The Ising ferromagnet in a field on a three-dimensional net with coordination 5, from its Lee–Yang zeros

The infinite net has sites A and B in each cell (r₁,r₂,r₃). The bonds are A–A(0,1,0), A–B, A–B(0,0,−1), A–B(−1,1,0), B–B(1,0,0) and their translates, where a bare letter means cell 0. Relative to all spins up, each bond of unlike spins has weight u = e^(−2βJ) = 2/3, and each down spin z = e^(−2βh) = 2/3. Bound p = lim (ln Z)/N per site.

Bounds are rounded outwards (lower ones down, upper ones up), and the table's gaps come from the printed numbers.

By Lee and Yang all zeros lie at z = e^(iθ), so p is the mean of g(x) = ½ ln(1/9 + (2/3)x) over x = 2 − 2cos θ in [0, 4], and g's derivatives alternate in sign. The cluster expansion p = Σ bₖzᵏ gives cₖ = ⟨cos kθ⟩ = −k bₖ, and then ⟨x⟩ = 2 − 2c₁, ⟨x²⟩ = 6 − 8c₁ + 2c₂, and so on.

A cell has two sites of coordination 5, five bonds, no triangles and one four-ring. Expanding the density of down spins on Weitz's tree of self-avoiding walks gives:
b₁ = u⁵, so c₁ = −32/243
b₂ = (5/2)u⁸ − 3u¹⁰, so c₂ ≈ −0.09104
b₃ = 10u¹¹ − 25u¹³ + (46/3)u¹⁵, so c₃ ≈ −0.06651
b₄ = (1/2)u¹² + 48u¹⁴ − (753/4)u¹⁶ + 238u¹⁸ − (197/2)u²⁰, so c₄ ≈ −0.05239
b₅ = 6u¹⁵ + 251u¹⁷ − 1394u¹⁹ + 2721u²¹ − 2304u²³ + (3601/5)u²⁵, so c₅ ≈ −0.04189
b₆ = (127/2)u¹⁸ + 1320u²⁰ − (20359/2)u²² + (164873/6)u²⁴ − (71449/2)u²⁶ + 22762u²⁸ − (11441/2)u³⁰, so c₆ ≈ −0.03464
The next cₖ are about −0.0289, −0.0242, −0.0201.

For k = 0, 1, …, the moments mₖ = ⟨xᵏ⟩ begin 1, 550/243, 135250/19683, then about 22.9911, 80.6100, 290.480. The means of (4 − x)xᵏ begin 422/243, 42950/19683, then about 4.49452, 11.3545, 31.9595. These means, and the rules and series below, use the unrounded cₖ.

A Gauss, Radau or Lobatto rule replaces the spectrum by a few weighted nodes with the same moments up to order K, fixing none, one or both ends of x's range as nodes. The others are the roots of a polynomial that is orthogonal under the weight which vanishes at those ends. The rule integrates a Hermite interpolant of g, whose remainder has one sign, so rules with a node at 0 give lower bounds and the others upper bounds.
K = 1: Lobatto gives (211/486) g(0) + (275/486) g(4) ≈ −0.477 + 0.289, so p ≥ −0.188.
   Gauss gives g(550/243), so p ≤ 0.242.
K = 2: Radau gives (413/1623) g(0) + 0.7455 g(2705/891) ≈ −0.280 + 0.283, so p ≥ 0.003.
   Radau gives 0.63300 g(1.2565) + 0.3670 g(4) ≈ −0.0166 + 0.1875, so p ≤ 0.171.
K = 3: Lobatto gives 0.1693 g(0) + 0.5460 g(2.060) + 0.2847 g(4) ≈ −0.186 + 0.108 + 0.145, so p ≥ 0.067.
   Gauss, from the roots of x² − 4.254x + 2.757, gives 0.4487 g(0.7977) + 0.5513 g(3.456) ≈ −0.099 + 0.243, so p ≤ 0.144.
K = 4: Radau, from the roots of x² − 5.075x + 5.250, gives 0.1208 g(0) + 0.4248 g(1.447) + 0.4544 g(3.628) ≈ −0.1327 + 0.0155 + 0.2109, so p ≥ 0.093.
   Radau, from the roots of x² − 3.2562x + 1.5033, gives 0.3397 g(0.5569) + 0.43597 g(2.699) + 0.22436 g(4) ≈ −0.124 + 0.141 + 0.115, so p ≤ 0.132.

Gaps are relative to the last row's midpoint, p ≈ 0.119.
K | p ≥ | p ≤ | gap/p
5 | 0.105 | 0.127 | 18%
6 | 0.112 | 0.123 | 9.2%
7 | 0.1152 | 0.1214 | 5.2%
8 | 0.1169 | 0.1205 | 3.0%
9 | 0.1179 | 0.1200 | 1.8%
These rules and 9 exact moments took 2 s. Up to K = 1 the lower rules don't beat the trivial p ≥ 0. The cluster expansion begins with about 0.08779 + 0.02023 + 0.006569 + 0.002587 ≈ 0.1172. Over a range of z, until the bounds grow wide, K = 8 gives:
z | p ≥ | p ≤
1/10 | 0.013647 | 0.013648
1/4 | 0.036173 | 0.036175
1/2 | 0.08103 | 0.08134
2/3 | 0.1169 | 0.1205
3/4 | 0.1356 | 0.1449

The magnetization is M = ⟨(5/9)/(1/9 + (2/3)x)⟩. That function's derivatives have the opposite signs, so the K = 9 rules swap sides and give 0.647 ≤ M ≤ 0.685. Using only |cₖ| ≤ 1 beyond order 9 would leave a gap of 0.0090 in p, 4.3 times the one in the row K = 9.